Comparing 11 minima of two electrons on five charges 1/2

Two electrons move in the continuum around fixed charges 1/2, 1/2, 1/2, 1/2 and 1/2. In atomic units Ĥ has their kinetic energy and all Coulomb energies, including C/R among the centres. E(R) is the lowest level of the symmetry named:
(a) X(1) and X(2) are the poles of a trigonal bipyramid with every edge R, and X(3), X(4) and X(5) go round its equator: ¹A₂″ of D3h
(b) X(1) and X(2) are the poles of a trigonal bipyramid with every edge R, and X(3), X(4) and X(5) go round its equator: ³A₁′ of D3h
(c) X(1) and X(2) are the poles of a trigonal bipyramid with every edge R, and X(3), X(4) and X(5) go round its equator: ³E′ of D3h
(d) X(1) and X(2) are the poles of a trigonal bipyramid with every edge R, and X(3), X(4) and X(5) go round its equator: ³A₂″ of D3h
(e) X(2), X(3), X(4) and X(5) go round a square, at a distance R from X(1) at its centre: ¹Eu of D4h
(f) X(2), X(3), X(4) and X(5) go round a square, at a distance R from X(1) at its centre: ¹A₂u of D4h
(g) X(2), X(3), X(4) and X(5) go round a square, at a distance R from X(1) at its centre: ³Eu of D4h
(h) X(2), X(3), X(4) and X(5) go round a square, at a distance R from X(1) at its centre: ³A₂u of D4h
(i) X(2), X(3), X(4) and X(5) form a regular tetrahedron, at a distance R from X(1) at its centre: ¹T₂ of Td
(j) X(2), X(3), X(4) and X(5) form a regular tetrahedron, at a distance R from X(1) at its centre: ³A₁ of Td
(k) X(2), X(3), X(4) and X(5) form a regular tetrahedron, at a distance R from X(1) at its centre: ³T₂ of Td
How do their minima over R compare?

Bounds are rounded outwards (lower ones down, upper ones up). Differences between minima and their percentages come from the printed bounds.

At sizes chosen from an uncertified scan of each curve, correlated Gaussians give upper bounds. Lower bounds come from Bazley's projection of the repulsion, or from Temple's inequality weighted by the inverse kinetic energy, with Bazley's bound on the next level of the same symmetry. Near each minimum:

curve | C | enclosures of E at sizes R
(a) | 9·(1/4)/1 + (1/4)/1.633 ≈ 2.403 | [−0.3711094, −0.3710828] at 3.85, [−0.3712020, −0.3711622] at 3.95, [−0.3711233, −0.3710988] at 4.02
(b) | 9·(1/4)/1 + (1/4)/1.633 ≈ 2.403 | [−0.3309694, −0.3308818] at 5.5, [−0.3311408, −0.3310527] at 5.7, [−0.3309956, −0.3309244] at 5.9
(c) | 9·(1/4)/1 + (1/4)/1.633 ≈ 2.403 | [−0.4020672, −0.4020379] at 3.725, [−0.4021194, −0.4020898] at 3.8, [−0.4020602, −0.4020317] at 3.86
(d) | 9·(1/4)/1 + (1/4)/1.633 ≈ 2.403 | [−0.44877213, −0.44876367] at 3.37, [−0.44878261, −0.44877609] at 3.4, [−0.44877024, −0.44876370] at 3.42
(e) | 4·(1/4)/1 + 4·(1/4)/1.414 + 2·(1/4)/2 ≈ 1.957 | [−0.3684398, −0.3684238] at 3.39, [−0.3684644, −0.3684493] at 3.45, [−0.3684379, −0.3684198] at 3.49
(f) | 4·(1/4)/1 + 4·(1/4)/1.414 + 2·(1/4)/2 ≈ 1.957 | [−0.295997, −0.295461] at 3.05, [−0.296947, −0.296364] at 3.3, [−0.296001, −0.295321] at 3.6
(g) | 4·(1/4)/1 + 4·(1/4)/1.414 + 2·(1/4)/2 ≈ 1.957 | [−0.44005290, −0.44004840] at 2.893, [−0.44006095, −0.44005633] at 2.91, [−0.44005344, −0.44004838] at 2.928
(h) | 4·(1/4)/1 + 4·(1/4)/1.414 + 2·(1/4)/2 ≈ 1.957 | [−0.3231326, −0.3231072] at 3.03, [−0.3231896, −0.3231611] at 3.08, [−0.3231389, −0.3231103] at 3.14
(i) | 4·(1/4)/1 + 6·(1/4)/1.633 ≈ 1.919 | [−0.365195, −0.365088] at 3.5, [−0.365392, −0.365286] at 3.65, [−0.365190, −0.365075] at 3.8
(j) | 4·(1/4)/1 + 6·(1/4)/1.633 ≈ 1.919 | [−0.321311, −0.320903] at 4.1, [−0.321873, −0.321533] at 4.87, [−0.321384, −0.321105] at 5.4
(k) | 4·(1/4)/1 + 6·(1/4)/1.633 ≈ 1.919 | [−0.4149149, −0.4148936] at 2.96, [−0.4149556, −0.4149347] at 3, [−0.4149237, −0.4148998] at 3.045

Scaling lengths by R turns R²Ĥ into a kinetic energy plus R times a fixed potential, so R²E is concave and lies above its chords. The chords through those sizes bound the minimum, and chords through further ones, which are not listed, show that E is higher in the rest of the range given. Where that range is open at one end or both, bounds without the electrons' repulsion cover what remains. A minimum over less than all R may be only local.

curve | sizes solved | range | R at the minimum | minimum | above (d)
(a) | 11 | all R | 3.85 to 4.02 | [−0.371227, −0.3711622] | [0.07754909, 0.0776248] (±0.049%)
(b) | 11 | all R | 5.5 to 5.9 | [−0.331180, −0.3310527] | [0.11759609, 0.1177343] (±0.059%)
(c) | 11 | all R | 3.725 to 3.86 | [−0.402138, −0.4020898] | [0.04663809, 0.0466972] (±0.063%)
(d) | 11 | all R | 3.37 to 3.42 | [−0.4487870, −0.44877609] | —
(e) | 13 | all R | 3.39 to 3.49 | [−0.368482, −0.3684493] | [0.08029409, 0.0803377] (±0.027%)
(f) | 9 | R ≤ 9 | 3.05 to 3.6 | [−0.29712, −0.296364] | [0.15165609, 0.1524230] (±0.25%)
(g) | 13 | all R | 2.893 to 2.928 | [−0.4400623, −0.44005633] | [0.00871379, 0.00873067] (±0.097%)
(h) | 13 | all R | 3.03 to 3.14 | [−0.323200, −0.3231611] | [0.12557609, 0.1256259] (±0.020%)
(i) | 11 | all R | 3.5 to 3.8 | [−0.36548, −0.365286] | [0.08329609, 0.0835010] (±0.12%)
(j) | 15 | all R | 4.1 to 5.4 | [−0.32402, −0.321533] | [0.12475609, 0.1272540] (±0.99%)
(k) | 11 | all R | 2.96 to 3.045 | [−0.414966, −0.4149347] | [0.03381009, 0.0338523] (±0.062%)

The minima are ordered (d) < (g) < (k) < (c) < (a) < (e) < (i) < (b) < {(j), (h)} < (f), with overlapping enclosures in braces. At R = 3.4, (d) is at least 0.00871379 below each of the others anywhere in its range. Nothing is proved about other shapes.